Temple and Schur bounds for V₅ as a bow tie

All 5 sites are V⁴⁺ (s = 1/2). H = Σ J Sᵢ·Sⱼ over 6 bonds (model values, cm⁻¹):
J = 120 on 1–3, 1–4, 1–5, 2–3
J = 100 on 1–2, 4–5
Bound E(S), the lowest energy of total spin S, and find the ground state's spin.

Bounds are rounded outwards (lower ones down, upper ones up), and the terms of Schur's sum are rounded up. Errors and differences come from the printed numbers.

With S(…) summing spins, H is H₀ = 120 S₂·S₃ + 100 S₄·S₅ + 120 S₁·S(2,3,4,5) plus V = −20 S₁·S₂. If S(2,3), S(4,5) and S(2,3,4,5) have spins a, b and c, H₀ has Kambe's levels ε = 60 a(a+1) + 50 b(b+1) − 60 c(c+1) + 60 S(S+1) − 210. Also −20 S₁·S₂ ≥ −20×(1/2)×(1/2) = −5.

By Weyl, a sector's nth level is at least its nth ε − 5; ρ is this bound for n = 2. Its first Kambe state has ⟨H⟩ = η ≥ E, where each bond of V adds J × projection factors × the dot product of the groups it joins. V's squared elements w to other states follow from 6j symbols, and only nonzero ones are listed. Temple gives E ≥ η − Σw/(ρ − η) if η < ρ. The Schur complement gives E ≥ L if L < ρ and Σ w/(ε − 5 − L) ≤ η − L.

S = 1/2, 5 multiplets: (a, b, c) = (0, 1, 1) at ε = −185, (0, 0, 0) at −165, (1, 0, 1) at −165, (1, 1, 1) at −65, …
  η = −185 + 0 = −185, and ρ = −170.
  To (1, 1, 1) at −65: w = 20²×1/8 = 50
  To (1, 1, 0) at 55: w = 20²×1/16 = 25
  Temple: E ≥ −185 − 75/15 ≥ −190.000.
  Schur: L = −185.539 works, as 50/115.539 + 25/235.539 ≤ 0.4328 + 0.1062 = 0.539 ≤ 0.539.

S = 3/2, 4 multiplets: (a, b, c) = (1, 1, 2) at ε = −125, (0, 1, 1) at −5, (1, 0, 1) at 15, (1, 1, 1) at 115.
  η = −125 − 20×(1/4)×(−3/2) = −117.5, and ρ = −10.
  To (0, 1, 1) at −5: w = 20²×5/32 = 62.5
  To (1, 1, 1) at 115: w = 20²×5/64 = 31.25
  Temple: E ≥ −117.5 − 93.75/107.5 ≥ −118.373.
  Schur: L = −118.215 works, as 62.5/108.215 + 31.25/228.215 ≤ 0.5776 + 0.137 = 0.7146 ≤ 0.715.

Diagonalization certifies −185.4867 ≤ E(1/2) ≤ −185.4866. Errors from that upper end, relative to η − E ≈ −185 + 185.4866 = 0.4866, with Schur and Ritz keeping the lowest Kambe states exactly:
  Weyl: ≥ −190 (928%)
  Temple: ≥ −190.000 (928%)
  1 to 3 states: ≥ −185.539 (11%), ≤ −185 (100%)
  4 states: ≥ −185.4886 (0.41%), ≤ −185.398 (18%)
Second-order perturbation theory, −185 − 50/120 − 25/240 ≈ −185.521, is too low by 7.1% of η − E.

For other spins Weyl gives E(5/2) ≥ 170 from (1, 1, 2). So S = 1/2 is lowest, by between −118.215 + 185.4866 = 67.2716 and −117.5 + 185.4867 = 67.9867 cm⁻¹.